Handy–Bessis bounds for a superconducting island with Josephson energy −cos φ + 3 cos 2φ + 25 cos 4φ

A superconducting island has H = 4n² + V in units of its charging energy e²/2C, with V = −cos φ + 3 cos 2φ + 25 cos 4φ. The phase φ has period 2π, and n = −i d/dφ counts Cooper pairs, with no cut-off. Bound the lowest level, E₀.

Bounds, including derived ones, are rounded outwards (lower ones down, upper ones up). Widths come from the printed numbers.

The lowest state has no node, so cₜ = ∫ψ cos tφ dφ are the moments of a positive measure. For a test function h, (H − E)h = R with
  R = −4h″ + (−cos φ + 3 cos 2φ + 25 cos 4φ − E)h.
At E = E₀, ∫Rψ dφ = 0. Taking h = cos tφ gives
  12.5cₜ₊₄ + 1.5cₜ₊₂ − 0.5cₜ₊₁ + [4t² − E]cₜ − 0.5cₜ₋₁ + 1.5cₜ₋₂ + 12.5cₜ₋₄ = 0
With c₀ = 1, in terms of E, c₁, c₂ and c₃,
  c₄ = 0.04E + 0.04c₁ − 0.12c₂
  c₅ = 0.04 − 0.44c₁ + 0.08Ec₁ + 0.04c₂ − 1.12c₃
  c₆ = (−75 − 3E + 22c₁ − 1416c₂ + 50Ec₂ + 25c₃)/625
  c₇ = (−3 + E − 666c₁ − 6Ec₁ + 19c₂ − 1716c₃ + 50Ec₃)/625
  c₈ = (−15375 − 3191E + 50E² − 3541c₁ + 100Ec₁ + 11998c₂ − 300Ec₂ − 150c₃)/15625

Their Toeplitz matrix must be positive. Where that fails, some h has R > 0, which the integral above forbids at E₀. At E = −5.3,
  h = 55 + 8.3 cos φ − 4 cos 2φ − 3 cos 3φ − 20 cos 4φ − cos 5φ + 0.5 cos 6φ + 0.2 cos 7φ + cos 8φ
  h″ = −8.3 cos φ + 16 cos 2φ + 27 cos 3φ + 320 cos 4φ + 25 cos 5φ − 18 cos 6φ − 9.8 cos 7φ − 64 cos 8φ
  R = 31.35 − 17.86 cos φ + 3.4 cos 2φ + 5.3 cos 3φ − 1.75 cos 4φ + 4 cos 5φ − 3.45 cos 6φ + 0.51 cos 7φ + 11.95 cos 8φ − 12.7 cos 9φ + 7.75 cos 10φ + 2.5 cos 11φ + 12.5 cos 12φ
R is positive, with minimum 0.95 at φ ≈ ±1.32. As h > 0 too, the local energy E + R/h exceeds E, and E₀ > −5.3 (Barta).
At E = −4.2,
  h = −56.4 − 16 cos φ + 5 cos 2φ + 5.6 cos 3φ + 21 cos 4φ + 2 cos 5φ − 0.6 cos 6φ − 0.3 cos 7φ − cos 8φ
  h″ = 16 cos φ − 20 cos 2φ − 50.4 cos 3φ − 336 cos 4φ − 50 cos 5φ + 21.6 cos 6φ + 14.7 cos 7φ + 64 cos 8φ
  R = 41.12 + 2.1 cos φ + 23.5 cos 2φ − 12.63 cos 3φ + 12.5 cos 4φ + 6.15 cos 5φ + 2.73 cos 6φ + 13.74 cos 7φ + 1.55 cos 8φ + 25.05 cos 9φ − 9 cos 10φ − 3.75 cos 11φ − 12.5 cos 12φ
R is positive, with minimum 3.4 at φ ≈ ±2.43. Here h < 0, so the local energy E + R/h is below E, and E₀ < −4.2.
The table has the best bounds found as more moments are used, each with an exactly checked h. Diagonalization guides the search for E. The interval's width is relative to the first excitation energy, E₁ − E₀ ≈ 2.38.

moments up to | largest parity block | E₀ | width | seconds
harmonic 4 | 3 | [−25.9, 29.3] | 23 | 0.03
harmonic 6 | 4 | [−25.3, 24.6] | 21 | 0.02
harmonic 8 | 5 | [−9.4, 0.6] | 4.2 | 0.02
harmonic 10 | 6 | [−8.9, −0.1] | 3.7 | 0.02
harmonic 12 | 7 | [−5.18, −4.38] | 0.34 | 0.03
harmonic 14 | 8 | [−5.03, −4.60] | 0.18 | 0.03
harmonic 16 | 9 | [−4.832, −4.804] | 0.012 | 0.05
harmonic 20 | 11 | [−4.81812, −4.81765] | 2.0×10⁻⁴ | 0.07
harmonic 24 | 13 | [−4.8178861, −4.8178812] | 2.1×10⁻⁶ | 0.1
harmonic 28 | 15 | [−4.81788370, −4.81788366] | 1.7×10⁻⁸ | 0.1

Perturbation theory about the free island multiplies its lowest state by 1 + h₁ + h₂ + …, with
  h₁ = (16 cos φ − 12 cos 2φ − 25 cos 4φ)/64
  h₂ = (−34560 cos φ + 56304 cos 2φ − 31040 cos 3φ + 1296 cos 4φ − 9792 cos 5φ + 6000 cos 6φ + 5625 cos 8φ)/294912
Its partial sums, of the terms as rounded, compare with the best bounds on E₀ as follows.

order | energy term | sum | (sum − nearer bound)/(E₁ − E₀)
0 and 1 | 0 | 0 | 2.0
2 | −677/128 ≈ −5.2891 | −5.2891 | −0.20
3 | 819/2048 ≈ 0.3999 | −4.8892 | −0.030
4 | ≈ 0.0112 | −4.8780 | −0.025
5 | ≈ 0.1347 | −4.7433 | 0.031
6 | ≈ −0.0929 | −4.8362 | −0.0077

Let E* be the lowest level for V = −cos φ + 3 cos 2φ + 12.5 cos 4φ. With test functions h,
  R = −4h″ + (−cos φ + 3 cos 2φ + 12.5 cos 4φ − E)h
  6.25cₜ₊₄ + 1.5cₜ₊₂ − 0.5cₜ₊₁ + [4t² − E]cₜ − 0.5cₜ₋₁ + 1.5cₜ₋₂ + 6.25cₜ₋₄ = 0
  c₄ = 0.08E + 0.08c₁ − 0.24c₂
  c₅ = 0.08 − 0.88c₁ + 0.16Ec₁ + 0.08c₂ − 1.24c₃
  c₆ = (−150 − 12E + 38c₁ − 2189c₂ + 100Ec₂ + 50c₃)/625
At E = −4,
  h = 6 − cos φ − cos 4φ
  h″ = cos φ + 16 cos 4φ
  R = 18.25 − 15.5 cos φ + 17 cos 2φ − 7.25 cos 3φ + 7 cos 4φ − 5.75 cos 5φ − 1.5 cos 6φ − 6.25 cos 8φ
R is positive, with minimum 1.4 at φ ≈ ±0.884. Also h > 0, so E* > −4.
Moments up to harmonic 28 put E* in [−1.45174472, −1.45174471], and E* − E₀ in [3.36613894, 3.36613899].